A Delsarte–Yudin test of the axes through an eigenspace embedding of the block graph of a Steiner system S(2, 3, 25) as a ground state of 1/r on ℝP²³

N = 100 undirected axes in ℝ²⁴ act as classical particles. Two at an angle θ have the distance r = sin θ. The energy E sums 1/r over all 4950 pairs, and E₀ is its minimum. The candidate is the axes through the vertices of the block graph of a Steiner system S(2, 3, 25), which is distance-regular with intersection array {33, 18; 1, 9}, projected on the eigenspace 8 of its adjacency matrix and normalized.

Bounds are rounded outwards (lower ones down, upper ones up). Unlike other decimals, differences from a bound (also as percentages) use its printed value.

A vertex has 33, 66 others at graph distances 1, 2. The eigenvalue equation for the inner products t_i at distance i reads 33t₁ = 8, 1 + 14t₁ + 18t₂ = 8t₁, so they are 8/33, −3/22. Their squares sum to 25/6 over all vertices, which confirms the dimension 100/(25/6) = 24. For axes these inner products are squared.

With t = cos²θ, a pair has f(t) = 1/(1 − t)^(1/2). The zonal polynomials of ℝP²³ are P₁ = (24t − 1)/23, P₂ = (728t² − 156t + 3)/575, P₃ = (1792t³ − 840t² + 84t − 1)/1035, … Decimals are calculated from unrounded values, and then rounded.
t | partners n | f | P₁ | P₂ | P₃
9/484 | 66 | 1.0094292 | −67/2783 | 411/673486 | 0.00027348
64/1089 | 33 | 1.0307468 | 149/8349 | −0.0063542 | 0.0013518
So E/N = ½ Σ n f = 50.31849. The candidate's structure factors S_k = 1 + Σ n P_k are S₁ = 0, S₂ = 686525/826551, S₃ = 1.0627, so it's a 1-design. Any configuration's S_k are sums of squares, and for h = Σ c_k P_k,
2E/N = 100c₀ − h(1) + Σ n (f − h) + Σ_(k≥1) c_k S_k.
A bound needs h ≤ f and c₁, c₂, … ≥ 0.

Interpolating f at its own 9/484, 9/484, 64/1089, 64/1089 gives Newton coefficients 1.0094292, 0.51427763, 0.40692197, 0.35901651, and h = 1.0229341 + 0.57413866 P₁ + 0.42711117 P₂ + 0.20735608 P₃. It proves E₀/N ≥ 50.0309, and misses the candidate by (c₂S₂ + c₃S₃)/2 ≈ 0.288.

With S₁ = 0 the 99 partners have the mean t = 19/594, so Jensen's inequality suggests a tangent nearby. At t = 1/30, f = 1.0170953 and f′ = 0.52608375, so the tangent is h = 1.0214793 + 0.5041636 P₁. The slack f − h = (t − 1/30)² f⁽²⁾(ξ)/2 is nonnegative, like every derivative of f. Hence E₀/N ≥ (100c₀ − h(1))/2 ≈ (100 × 1.0214793 − 1.5256429)/2, and
50.31114 ≤ E₀/N ≤ 50.31849.

These bounds differ by 0.00735, which is 2.3% of the 0.319 saved over random positions. Of the slack, 39.3% comes from t = 9/484 and 60.7% from t = 64/1089. The candidate is not a ground state: numerical descent reaches a verified E/N ≤ 50.31514, which is below the candidate's E/N by 0.00335, or 46% of the gap. So 50.31114 ≤ E₀/N ≤ 50.31514.